⁴⁵Ti in the f7/2–p3/2 shell model with pairing and quadrupole forces, spin 3/2

⁴⁵Ti is modelled as two protons and three neutrons outside an inert ⁴⁰Ca core, in the finite basis of the orbits 0f7/2 and 1p3/2 at ε = 0 and 2.1 MeV. They interact only through isovector pairing of time-reversed states, with G = 0.4 MeV (so that a J = 0 pair in one orbit gains (j + ½)G), and the force −0.12 MeV·(r₁r₂/b²)² P₂(cos θ₁₂) between distinct nucleons, for oscillator orbitals of length b. Bound E, the lowest of the 132 levels with spin I = 3/2.

Bounds are rounded outwards (lower ones down, upper ones up). Gaps come from the printed numbers, and each set of other percentages is rounded to sum to 100%, counting any unlisted rest.

Diagonal elements of the interaction V, in MeV:
f7/2–f7/2, J = 0…7: −2.18, −0.47, −0.27, −0.03, 0.19, 0.30, 0.19, −0.27
f7/2–p3/2, J = 2…5: −0.33, 0.05, 0.49, −0.59 (T = 0) and −0.36, 0.18, 0.12, 0.27 (T = 1)
p3/2–p3/2, J = 0…3: −1.29, −0.10, 0.29, −0.10
Between J = 0 pairs in f7/2, p3/2, V ≈ [−2.18, −1.74; −1.74, −1.29].

Average over all determinants of protons (f7/2)², neutrons (f7/2)³. Pair counts times means of the unrounded V, isospin 0 then 1, are 3.375·(−0.0643) + 6.625·0.0255 for f7/2–f7/2. With Σε = 0, this centroid, taken without regard to spin, is −0.05.

H is the sum over 10 pairs of V + (ε₁ + ε₂)/4, whose lowest eigenvalues, with their (J, T), are at least −3.203 (0, 1), −0.649 (1, 0), −0.493 (2, 1) and −0.415 (5, 0). So E ≥ 10·(−3.203) ≥ −32.03. By Sasaki's bound one pair state holds at most (5 − 1)/2 = 2 pairs, so filling the multiplets gives E ≥ 6·(−3.203) + 4·(−0.649) ≥ −21.82.

Minimizing ⟨H⟩ over two-body density matrices that obey necessary conditions gives a lower bound. Coupled to good angular momentum, the matrix has 30 entries, with ⟨I²⟩ = 15/4 (which fixes the spin only on average) and ⟨T²⟩ ≥ 3/4. D, Q and G require ⟨O†O⟩ ≥ 0 for O = aa, a†a† and a†a, and T1 and T2 require ⟨O†O + OO†⟩ ≥ 0 for a†a†a† and a†a†a, in blocks labelled by the rank and isospin of O. Where a row's optimum clearly violates a block not yet imposed, one is named.
conditions | blocks, largest size | E ≥ | gap | violated eigenvalue | time
D | 12, 3 | −21.33 | 317% | G(1, 0): −0.46 | 20 ms
DQ | 24, 3 | −21.33 | 317% | G(1, 0): −0.46 | 30 ms
DG | 28, 4 | −9.63 | 88% | T2(7/2, 1/2): −0.050 | 40 ms
DQG | 40, 4 | −9.63 | 88% | T2(7/2, 1/2): −0.050 | 50 ms
+T1 | 58, 12 | −9.63 | 88% | T2(7/2, 1/2): −0.050 | 0.1 s
+T2 | 79, 34 | −8.41 | 64% | – | 0.3 s
From above, diagonalization (1,293 states, 0.1 s) gives −5.15. So −8.41 ≤ E ≤ −5.15 MeV, with the lower bound from the +T2 row, whose own certificate isn't printed. Gaps to that upper bound are shares of 5.10 MeV, the trial state's gain below the centroid.

In the trial state, the DQG certificate's squares make up its gap of 4.48 MeV (G 81%, D 19%). Of its 16 G blocks, these matter most. Listed, from unrounded values, are the lowest eigenvalue at the DQ optimum, the MeV lost if the block is dropped, its squares' value in the trial state, and the main transitions in its leading square.
block | eigenvalue | loss | value | transitions
(5, 0) | −0.36 | 0.62 | 1.24 | 64% p3/2→f7/2, 28% f7/2→p3/2, 8% f7/2→f7/2
(7, 0) | −0.27 | 0.54 | 0.76 | 100% f7/2→f7/2
(3, 0) | −0.46 | 0.48 | 1.10 | 50% p3/2→f7/2, 27% f7/2→f7/2, 22% f7/2→p3/2
(1, 0) | −0.46 | 0.24 | 0.25 | 55% f7/2→f7/2, 45% p3/2→p3/2
(2, 0) | −0.36 | 0.049 | 0.21 | 65% p3/2→f7/2, 35% f7/2→p3/2

The orbits' occupations (uncertified), and the number of pairs in the fullest J = 0 isotriplet:
optimum | f7/2 | p3/2 | pairs
DQ | 3.78 | 1.22 | 6.50
DQG | 4.07 | 0.93 | 2.52
+T1 | 4.07 | 0.93 | 2.52
+T2 | 4.26 | 0.74 | 2.22
diagonalization | 4.17 | 0.83 | 1.25

The lowest level of each of these spins, with the same H, has these two lower bounds and upper bound:
I | DQG | +T2 | E ≤
1/2 | −9.65 | −8.48 | −3.38
3/2 | −9.63 | −8.41 | −5.15
5/2 | −9.59 | −8.27 | −4.99
7/2 | −9.49 | −8.04 | −5.99
9/2 | −9.34 | −7.73 | −3.66
11/2 | −9.12 | −7.31 | −4.28
13/2 | −8.81 | −6.79 | −3.03
These figures can't order I = 1/2, 3/2, 5/2, 9/2, 11/2 or 13/2 against I = 7/2.